Spin conditions in density-matrix bounds: PbCl at 3.6 Å, (9e, 7o)

The bond is stretched from 2.49 to 3.6 Å. H is the Coulomb Hamiltonian of 9 electrons in the 7 natural orbitals of a ²B₂ CASSCF/def2-SVP (core potential on Pb) solution, with 15 inner orbitals (8 a₁, 1 a₂, 3 b₁, 3 b₂) kept full. This finite model is defined by its integrals in double precision, and its lower bounds say nothing about the continuum.

Orbitals (C2v labels; main atomic weights):
1 (b₂), 2 (b₁): Cl 3pπ
3 (a₁): Pb 6sσ
4 (a₁): σ; Cl 3p 75%, Pb 6p 24%
5 (b₂): Pb 6pπ
6 (a₁): σ*; Pb 6p 72%, Cl 3p 24%
7 (b₁): Pb 6pπ

The determinant Φ with occupations |2222100⟩ and unpaired spins up lies at −651.1499 hartree. E is H's lowest doublet eigenvalue, in millihartree (mEh) from there, and −E will be called the correlation energy. How much does each way of imposing the spin tighten the lower bound, and can the bounds order the doublet and the quartet of this H?

Energy bounds are rounded outwards (lower ones down, upper ones up). The gaps and percentages that follow come from the printed numbers.

⟨H⟩ is linear in the one- and two-electron density matrices (the moments), so its minimum under conditions that every state obeys is a lower bound, here certified in interval arithmetic. The minimizing moments are called the optimum. With annihilators a, occupations n = a†a and their total N, ⟨B†B⟩ ≥ 0 for any linear combination B of monomials aa (D), a†a† (Q) or a†a (G). For aaa (T1) or a†aa (T2), the three-electron terms cancel in ⟨B†B + BB†⟩ ≥ 0. T2′ is ⟨B†B + CC†⟩ ≥ 0, where C is of type a†aa and B adds single annihilators to it.

Full CI (124 ²B₂ functions) gives a state Ψ with the leading weights |2222100⟩ 0.912, |2220120⟩ 0.050, |2221110⟩ 0.011, |2202102⟩ 0.0091, |2121111⟩ 0.0085, |2120121⟩ 0.0027 and occupations 1.997, 1.987, 1.978, 1.869, 1.002, 0.133, 0.033. Ψ proves E ≤ −39.871 and is numerically exact, so a lower bound's gap to that is its own slack. The lowest quartet (⁴B₂, led by |2221110⟩ 0.968, |2121111⟩ 0.013) is at most 29.836 and the lowest sextet (⁶A₂, led by |2211111⟩ 0.991, |2111112⟩ 0.0065) is at most 275.3.

With only ⟨X(N − 9)⟩ = 0, for X = 1 or a†a, every spin is admitted. ⟨X(S_z − 1/2)⟩ = 0 admits every S ≥ 1/2. ⟨S²⟩ = 3/4 can also be put on spin-averaged moments. One can also fix ⟨S²⟩ together with any S_z of the doublet. In the top component, S_z = 1/2, which is Ψ's and has 5 ↑ and 4 ↓ electrons, ⟨S₋S₊⟩ = 3/4 − 1/2×3/2 = 0, so ⟨XS₊⟩ = 0 as well.

Lower bounds on E, with gaps over the correlation energy (– was not run):
imposed | moments | DQG | DQG+T1 | DQG+T1+T2′ | seconds | ⟨S²⟩ at DQG
no spin | 209 | −44.08 (11%) | −41.474 (4.0%) | −39.961 (0.23%) | 0.2/0.5/1.8 | 0.80
S², averaged | 209 | −44.03 (10%) | −41.470 (4.0%) | −39.960 (0.22%) | 0.2/0.4/1.3 | 0.75
S_z = 1/2 alone | 503 | −41.591 (4.3%) | −40.410 (1.4%) | – | 0.5/1.1 | 0.79
S², S_z = 1/2, S₊ | 503 | −41.324 (3.6%) | −40.387 (1.3%) | −39.880 (0.023%) | 0.4/0.8/5.2 | 0.75

The top component closes 65% of the averaged DQG gap.

With S_z = 1/2 alone, the DQG optimum breaks ⟨XS₊⟩ = 0 for X = a†₅↓a₅↑.
term of XS₊ | Ψ | that optimum
a†₁↑a†₅↓a₅↑a₁↓ | 0.000 | 0.000
a†₂↑a†₅↓a₅↑a₂↓ | −0.001 | −0.002
a†₃↑a†₅↓a₅↑a₃↓ | 0.000 | 0.002
a†₄↑a†₅↓a₅↑a₄↓ | −0.005 | −0.004
n₅↓ − n₅↑n₅↓ | 0.008 | 0.016
a†₅↓a†₆↑a₆↓a₅↑ | −0.003 | 0.000
a†₅↓a†₇↑a₇↓a₅↑ | 0.001 | 0.005
sum | 0.000 | 0.017

Even in the top component, the DQG optimum violates T1, for example on orbitals 2 [Cl 3pπ], 3 [Pb 6sσ] and 7 [Pb 6pπ]. Take B₁ = a₃↓a₃↑a₂↓ and B₂ = a₇↓a₇↑a₂↓ (braces are anticommutators).
rounded mean of | Ψ | DQG
{B₁†, B₁} = n₂↓n₃↑n₃↓ + (1−n₂↓)(1−n₃↑)(1−n₃↓) = 1 − n₂↓ − n₃↑ − n₃↓ + n₂↓n₃↑ + n₂↓n₃↓ + n₃↑n₃↓ | 0.983 | 0.987
{B₂†, B₂} = n₂↓n₇↑n₇↓ + (1−n₂↓)(1−n₇↑)(1−n₇↓) | 0.010 | 0.007
{B₁†, B₂} = [n₂↓ + (1−n₂↓)]a†₃↑a†₃↓a₇↓a₇↑ = a†₃↑a†₃↓a₇↓a₇↑ | −0.098 | −0.102
In the last column the cross term's size exceeds the Cauchy–Schwarz limit √(0.987×0.007) = 0.083. For B = B₁ + 8B₂, ⟨B†B + BB†⟩ = 0.987 + 64×0.007 − 16×0.102 = −0.197, against 0.055 in Ψ. Alone, this 2×2 block gives E ≥ −41.281, closing 3.0% of the gap.

There too, the DQG optimum violates T2, for example on orbitals 2 [Cl 3pπ], 3 [Pb 6sσ] and 7 [Pb 6pπ]. Take B₁ = a†₇↑a₃↓a₂↓ and B₂ = a†₃↑a₇↓a₂↓.
rounded mean of | Ψ | DQG
{B₁†, B₁} = n₂↓n₃↓(1−n₇↑) + (1−n₂↓)(1−n₃↓)n₇↑ = n₇↑ + n₂↓n₃↓ − n₂↓n₇↑ − n₃↓n₇↑ | 0.976 | 0.976
{B₂†, B₂} = n₂↓(1−n₃↑)n₇↓ + (1−n₂↓)n₃↑(1−n₇↓) | 0.011 | 0.008
{B₁†, B₂} = −[n₂↓ + (1−n₂↓)]a†₃↑a†₃↓a₇↓a₇↑ = −a†₃↑a†₃↓a₇↓a₇↑ | 0.098 | 0.102
In the last column the cross term's size exceeds the Cauchy–Schwarz limit √(0.976×0.008) = 0.088. For B = B₁ − 8B₂, ⟨B†B + BB†⟩ = 0.976 + 64×0.008 − 16×0.102 = −0.144, against 0.112 in Ψ. Alone, this 2×2 block gives E ≥ −41.293, closing 2.1% of the gap.

With averaged moments, the DQG optimum violates T1, for example on orbitals 4 [σ], 5 [Pb 6pπ] and 6 [σ*]. Take B₁ = a₅↑a₄↓a₄↑ and B₂ = a₆↑a₅↓a₄↑.
rounded mean of | averaged Ψ | DQG
{B₁†, B₁} = n₄↑n₄↓n₅↑ + (1−n₄↑)(1−n₄↓)(1−n₅↑) = 1 − n₄↑ − n₄↓ − n₅↑ + n₄↑n₄↓ + n₄↑n₅↑ + n₄↓n₅↑ | 0.489 | 0.486
{B₂†, B₂} = n₄↑n₅↓n₆↑ + (1−n₄↑)(1−n₅↓)(1−n₆↑) | 0.008 | 0.009
{B₁†, B₂} = [n₄↑ + (1−n₄↑)]a†₄↓a†₅↑a₆↑a₅↓ = a†₄↓a†₅↑a₆↑a₅↓ | 0.052 | 0.090
In the last column the cross term's size exceeds the Cauchy–Schwarz limit √(0.486×0.009) = 0.066. For B = B₁ − 4B₂, ⟨B†B + BB†⟩ = 0.486 + 16×0.009 − 8×0.090 = −0.090, against 0.201 in the averaged Ψ.

The quartet is bounded with averaged moments and ⟨S²⟩ = 15/4. With the top component's bounds and the two trial energies, that encloses its height above the doublet.
conditions | quartet ≥ | at least | at most
DQG | 24.39 | 24.39 − (−39.871) = 64.261 | 29.836 − (−41.324) = 71.160
DQG+T1 | 28.437 | 28.437 − (−39.871) = 68.308 | 29.836 − (−40.387) = 70.223
DQG+T1+T2′ | 29.782 | 29.782 − (−39.871) = 69.653 | 29.836 − (−39.880) = 69.716
DQG proves that the doublet is the lower of the two in these orbitals, and the last rung pins the splitting to a width of 0.063, or 0.090% of the trial energies' difference.